The total spin of the ground state of a Heisenberg magnet on a graph of nine sites and twelve bonds

Site i has spin sᵢ and spin vector Sᵢ (ħ = 1). How large can the total spin of a ground state be, and how much does a larger spin cost?
  (a) H = S₁·S₂ + S₁·S₃ + S₂·S₄ + S₃·S₄ + S₃·S₅ + S₄·S₅ + S₅·S₆ + S₅·S₇ + S₆·S₇ + S₆·S₈ + S₇·S₉ + S₈·S₉, with all spins 1/2
  (b) H = S₁·S₂ + S₁·S₃ + S₂·S₄ + 4S₃·S₄ + S₃·S₅ + S₄·S₅ + S₅·S₆ + S₅·S₇ + 4S₆·S₇ + S₆·S₈ + S₇·S₉ + S₈·S₉, with all spins 1/2
  (c) H = 2S₁·S₂ − S₁·S₃ − S₂·S₄ − S₃·S₄ + 2S₃·S₅ + 2S₄·S₅ + 2S₅·S₆ + 2S₅·S₇ − S₆·S₇ − S₆·S₈ − S₇·S₉ + 2S₈·S₉, with spin 3/2 on sites 1, 2, 5, 8 and 9; 1/2 on sites 3, 4, 6 and 7

Bounds are rounded outwards (lower ones down, upper ones up). Percentages come from the rounded numbers as printed.

(a) First take the state with
  S₂ + S₃ (spin 1) and S₁ + S₄ (spin 1) coupled to spin 0, with scalar product −2
  S₇ + S₈ (spin 1) and S₆ + S₉ (spin 1) coupled to spin 0, with scalar product −2
  S₅ᶻ = 1/2
In a group of sites at its largest spin p, Sᵢ acts as sᵢ/p times the group's spin, and an inner bond gives sᵢsⱼ. A bond between separate factors of the state gives ⟨Sᵢᶻ⟩⟨Sⱼᶻ⟩. This gives ⟨H⟩ = −1/2 − 1/2 − 1/2 − 1/2 − 1/2 − 1/2 − 1/2 − 1/2 = −4.

Over all pairs of a group with total spin S, Σ Sᵢ·Sⱼ = [S(S+1) − Σ sᵢ(sᵢ+1)]/2. Two groups of sites whose spins add up to p and q have, at total spin S, a scalar product of at least [S(S+1) − p(p+1) − q(q+1)]/2. When a block's field μ equals one of its allowed values of S, S(S+1)/2 − μS is least there. A multiplet of spin 5/2 or more has a member with Σᵢ Sᵢᶻ ≥ 5/2. On it, write H as the sum of the left sides in
  S₁·S₂ − (S₁ + S₂)ᶻ ≥ (2 − 2·(3/4))/2 − 1 = −3/4
  S₁·S₃ − (S₁ + S₃)ᶻ ≥ −3/4
  S₂·S₄ − (S₂ + S₄)ᶻ ≥ −3/4
  S₆·S₈ − (S₆ + S₈)ᶻ ≥ −3/4
  S₇·S₉ − (S₇ + S₉)ᶻ ≥ −3/4
  S₈·S₉ − (S₈ + S₉)ᶻ ≥ −3/4
  (1/3)[S₃·S₄ + S₃·S₅ + S₄·S₅] ≥ (1/3)(3/4 − 3·(3/4))/2 = −1/4
  (2/3)[S₃·S₄ + S₃·S₅ + S₄·S₅ − (3/2)(S₃ + S₄ + S₅)ᶻ] ≥ (2/3)[(15/4 − 3·(3/4))/2 − 9/4] = −1
  (1/3)[S₅·S₆ + S₅·S₇ + S₆·S₇] ≥ −1/4
  (2/3)[S₅·S₆ + S₅·S₇ + S₆·S₇ − (3/2)(S₅ + S₆ + S₇)ᶻ] ≥ −1
  2Σᵢ Sᵢᶻ ≥ 5
The shared terms add up: −1 − 1 + 2 = 0 for S₁ᶻ, S₂ᶻ, S₈ᶻ, S₉ᶻ; −1 − (2/3)·(3/2) + 2 = 0 for S₃ᶻ, S₄ᶻ, S₆ᶻ, S₇ᶻ; 1/3 + 2/3 = 1 for S₃·S₄, S₃·S₅, S₄·S₅, S₅·S₆, S₅·S₇, S₆·S₇; −(2/3)·(3/2) − (2/3)·(3/2) + 2 = 0 for S₅ᶻ. So its energy is at least −2.

Every ground state therefore has spin at most 3/2, and reaching spin 5/2 costs at least −2 + 4 = 2. Numerically (uncertified) the two energies are −4.170 and −1.618, so that is 78% of the true cost.

(b) First take 3a + b + c, where a = (1,2)(3,4)(6,7)(8,9), b = (1,2)(3,4)(6,8)(7,9), c = (1,3)(2,4)(6,7)(8,9) are products of singlets (↑↓ − ↓↑)/√2, with the free spin up. Between two of them, Sᵢ·Sⱼ is −3/4 or 3/4 times the overlap if their bonds link i to j in an odd or even number of steps, and otherwise 0. So
  ⟨a|H|a⟩ = (3/4)(−1 − 4 − 4 − 1) = −15/2
  ⟨a|b⟩ = 1/2, ⟨a|H|b⟩ = (3/8)(−1 − 4 − 4 − 1 − 1 − 1) = −9/2
  ⟨a|c⟩ = 1/2, ⟨a|H|c⟩ = (3/8)(−1 − 1 − 1 − 4 − 4 − 1) = −9/2
  ⟨b|H|b⟩ = (3/4)(−1 − 4 − 1 − 1) = −21/4
  ⟨b|c⟩ = 1/4, ⟨b|H|c⟩ = (3/16)(−1 − 1 − 1 − 4 − 4 − 1 − 1 − 1) = −21/8
  ⟨c|H|c⟩ = (3/4)(−1 − 1 − 4 − 1) = −21/4
and ⟨H⟩ = [9·(−15/2) + 6·(−9/2) + 6·(−9/2) − 21/4 + 2·(−21/8) − 21/4]/[9 + 6·(1/2) + 6·(1/2) + 1 + 2·(1/4) + 1] = −549/70 ≤ −7.8428.

If the spins of two groups of sites add up to p ≥ q, the scalar product of their spin vectors is at least −q(p + 1). A multiplet of spin 3/2 or more has a member with Σᵢ Sᵢᶻ ≥ 3/2. On it, write H as the sum of the left sides in
  −S₅ᶻ ≥ −1/2
  2S₃·S₄ ≥ −2·(1/2)·(3/2) = −3/2
  2S₆·S₇ ≥ −3/2
  (S₁ + S₄)·(S₂ + S₃) − (S₁ + S₂ + S₃ + S₄)ᶻ ≥ (2 − 2·2)/2 − 1 = −2
  (S₆ + S₉)·(S₇ + S₈) − (S₆ + S₇ + S₈ + S₉)ᶻ ≥ −2
  S₃·S₄ + S₃·S₅ + S₄·S₅ ≥ (3/4 − 3·(3/4))/2 = −3/4
  S₅·S₆ + S₅·S₇ + S₆·S₇ ≥ −3/4
  Σᵢ Sᵢᶻ ≥ 3/2
Here −1 + 1 = 0 for S₅ᶻ, S₁ᶻ, S₄ᶻ, S₂ᶻ, S₃ᶻ, S₆ᶻ, S₉ᶻ, S₇ᶻ, S₈ᶻ; 2 + 1 + 1 = 4 for S₃·S₄, S₆·S₇. So its energy is at least −15/2 = −7.5.

Every ground state therefore has spin 1/2, and reaching spin 3/2 costs at least −15/2 + 549/70 = 12/35 ≥ 0.3428. Numerically the two energies are −7.869 and −6.755, so that is 31% of the true cost.

(c) First take the state with
  S₅ and S₃ + S₄ + S₆ + S₇ (spin 2) coupled to spin 1/2 up, with scalar product −9/2 and ⟨S₃ᶻ⟩ = ⟨S₄ᶻ⟩ = ⟨S₆ᶻ⟩ = ⟨S₇ᶻ⟩ = 1/4, ⟨S₅ᶻ⟩ = −1/2
  the singlets S₁·S₂ = S₈·S₉ = −15/4
The moments follow from a rule: if spins p and q are coupled to total spin S with Sᶻ = S, the first has the mean z component [S(S+1) + p(p+1) − q(q+1)]/(2S + 2). This gives ⟨H⟩ = 2·(−15/4) − 1/4 + 2·(−9/8) + 2·(−9/8) + 2·(−9/8) + 2·(−9/8) − 1/4 + 2·(−15/4) = −49/2 = −24.5.

A multiplet of spin 5/2 or more has a member with Σᵢ Sᵢᶻ ≥ 5/2. On it, write H as the sum of the left sides in
  −S₁·S₃ ≥ −3/4
  −S₂·S₄ ≥ −3/4
  −S₃·S₄ ≥ −1/4
  −S₆·S₇ ≥ −1/4
  −S₆·S₈ ≥ −3/4
  −S₇·S₉ ≥ −3/4
  2[S₁·S₂ − (S₁ + S₂)ᶻ] ≥ 2[(2 − 2·(15/4))/2 − 1] = −15/2
  2[S₈·S₉ − (S₈ + S₉)ᶻ] ≥ −15/2
  (2/3)S₅·(S₃ + S₄ + S₆ + S₇) ≥ −(2/3)·(3/2)·3 = −3
  (4/3)[S₅·(S₃ + S₄ + S₆ + S₇) − (3/2)(S₃ + S₄ + S₅ + S₆ + S₇)ᶻ] ≥ (4/3)[(15/4 − 15/4 − 6)/2 − 9/4] = −7
  2Σᵢ Sᵢᶻ ≥ 5
Here −2 + 2 = 0 for S₁ᶻ, S₂ᶻ, S₈ᶻ, S₉ᶻ; 2/3 + 4/3 = 2 for S₃·S₅, S₄·S₅, S₅·S₆, S₅·S₇; −(4/3)·(3/2) + 2 = 0 for S₅ᶻ, S₃ᶻ, S₄ᶻ, S₆ᶻ, S₇ᶻ. So its energy is at least −47/2 = −23.5.

Every ground state therefore has spin at most 3/2, and reaching spin 5/2 costs at least −47/2 + 49/2 = 1. Numerically the two energies are −24.838 and −21.348, so that is 29% of the true cost.